The 1sσ level of an electron and the charges 5 and −2 at R = 1.2 bohr

An electron in ℝ³ has H = −½Δ − 5/r_A + 2/r_B in atomic units, with A and B fixed 1.2 apart. In ξ = (r_A+r_B)/1.2 and η = (r_B−r_A)/1.2, 1sσ has axial angular momentum m = 0, no node in ξ and no node in η. We enclose the 1sσ eigenvalue E.

Bounds are rounded outwards (lower ones down, upper ones up). Gaps and percentages come from the printed numbers, unless stated otherwise.

At R = 0 the level is the 1s state of charge 3, at −9/2. At large R, 1sσ becomes A's n = 1 parabolic state with n₁ = 0, n₂ = 0, at −25/2. The multipole series −25/2 + 2/R estimates −10.8333, without proof.

With E = −(25/18)p², 2r_Ar_B(H−E) splits into
X = −∂(ξ²−1)∂ + p²(ξ²−1) − 3.6ξ on ξ > 1 and Y = −∂(1−η²)∂ + p²(1−η²) − 8.4η on |η| < 1.
Let α be X's lowest eigenvalue, and β Y's lowest. Both grow with p, and they cancel at the p of 1sσ. So any p and λ with α ≥ λ ≥ −β prove E ≥ −(25/18)p², and the reverse inequalities prove the reverse.

For a lower bound take p = 2.8 and λ = 2.34, and put ν = 3.6/2p = 9/14 and x = 5.6(ξ−1). Expand in Laguerre functions, f = e^(−x/2) Σ cₖLₖ(x). X is the diagonal 11.2(k+1/2) − ν(ν−1) − 3.6, plus D†D with D = x d/dx + x/2 + 5/14. D†D is a sum of squares that link neighbouring k. Dropping the squares that reach k ≥ 2 can only lower X − 2.34. It leaves a diagonal tail ≥ 22.2 and this form, exact in the proof and rounded here:
−0.1104c₀² + 11.09c₁² + (−0.3571c₀ + c₁)².
Gaussian elimination, here and below on the exact form, gives the pivots 0.0171 (c₀), 4.65 (c₁). Each negative one counts an eigenvalue under λ, and with no negative pivot, α ≥ 2.34.

On series Σ (2l+1)uₗPₗ(η) of Legendre polynomials, Y + 2.34 has the form Σ [(2l+1)(l²+l−6.06)uₗ² + 8.4(l+1)(uₗ−uₗ₊₁)² + 7.84(l+1)(l+2)(uₗ−uₗ₊₂)²/(2l+3)]. Dropping the squares that reach l ≥ 6 leaves a tail ≥ 35.94 and this symmetric 6×6 band matrix:
l | diagonal | to l+1 | to l+2 | pivot
0 | 7.567 | −8.4 | −5.227 | 7.57
1 | 22.43 | −16.8 | −9.408 | 13.1
2 | 60.37 | −25.2 | −13.44 | 17.8
3 | 127.2 | −33.6 | −17.42 | 23.9
4 | 214.5 | −42 | – | 27.6
5 | 322.8 | – | – | 20.0
With no negative pivot, β ≥ −2.34 and E ≥ −(25/18)(2.8)² ≥ −10.889.

For an upper bound keep every square, but set the coefficients with k ≥ 2 or l ≥ 6 to zero, which can only raise α and β. At p = 2.79, λ = 2.33 and ν = 20/31, X − 2.33 gives
−0.1211c₀² + 11.04c₁² + (−0.3548c₀ + c₁)² + (−1.355c₁)²,
which is about −0.40 at (c₀, c₁) = (24, 1), so α < 2.33. Y + 2.33 gives Σ [(2l+1)(l²+l−6.07)uₗ² + 8.4(l+1)(uₗ−uₗ₊₁)² + 7.7841(l+1)(l+2)(uₗ−uₗ₊₂)²/(2l+3)], which is about −273 at (u₀, u₁, u₂, u₃, u₄, u₅) = (100, 69, 34, 13, 4, 1). So β < −2.33 and E < −10.811.

Keeping N Laguerre and L Legendre terms, and tuning p, gives these bounds on E. The spreads are the distances between the two bounds on α, and on β, at the true p.
N | L | α spread | β spread | lower | upper | gap/(−E) | time
0 | 0 | – | – | −48.3 | none | – | 5 ms
2 | 2 | 0.001 | 7 | −34.5 | −7.1 | 253% | 7 ms
2 | 4 | 0.001 | 1 | −13.3 | −10.6 | 25% | 8 ms
2 | 6 | 0.001 | 0.02 | −10.873 | −10.838 | 0.32% | 6 ms
2 | 8 | 0.001 | 5×10⁻⁵ | −10.8434 | −10.8403 | 0.029% | 7 ms
3 | 8 | 3×10⁻⁵ | 5×10⁻⁵ | −10.84089 | −10.84070 | 0.0018% | 8 ms
4 | 10 | 1×10⁻⁶ | 7×10⁻⁸ | −10.8407232 | −10.8407202 | 2.8×10⁻⁵% | 8 ms
5 | 10 | 7×10⁻⁸ | 7×10⁻⁸ | −10.84072100 | −10.84072070 | 2.8×10⁻⁶% | 9 ms
The first row, with no squares, solves 2p + 1.8/p − 3.24/p² = 12. With long cuts but one whole group of squares omitted, the bound is −21.7 without p²(1−η²) (100% too low), −14.4 without 8.4(1−η) (33% too low) and −11.10 without D†D (2.4% too low). The estimate −10.8333 was 0.068% too high.

Uncertified, the eigenfunctions of X and Y for 1sσ have ⟨ξ⟩ = 1.170, ⟨ξ²⟩ = 1.398, ⟨η⟩ = 0.838 and ⟨η²⟩ = 0.728. So ⟨1/r_A⟩ = (5/3)(1.170 + 0.838)/(1.398 − 0.728) = 5.00, ⟨1/r_B⟩ = (5/3)(1.170 − 0.838)/(1.398 − 0.728) = 0.826. Their unrounded values give ⟨−½Δ⟩ = 12.5 and, by the virial theorem, dE/dR = −1.4.

Changing B's charge at R = 1.2, cuts that reach a gap of 0.01% before rounding give:
Z_B | p | N | L | E
0 | 3.0 | 1 | 8 | [−12.501, −12.499]
−0.5 | 2.9 | 2 | 8 | [−12.085, −12.083]
−1 | 2.9 | 2 | 8 | [−11.670, −11.668]
−1.5 | 2.8 | 3 | 8 | [−11.255, −11.254]
−2 | 2.8 | 3 | 8 | [−10.841, −10.840]
−2.5 | 2.7 | 3 | 8 | [−10.429, −10.428]
−3 | 2.7 | 3 | 8 | [−10.017, −10.016]
The lowest m = 0 level is concave in Z_B, with slope −⟨1/r_B⟩, so the chords beside −2 prove 0.822 ≤ ⟨1/r_B⟩ ≤ 0.830.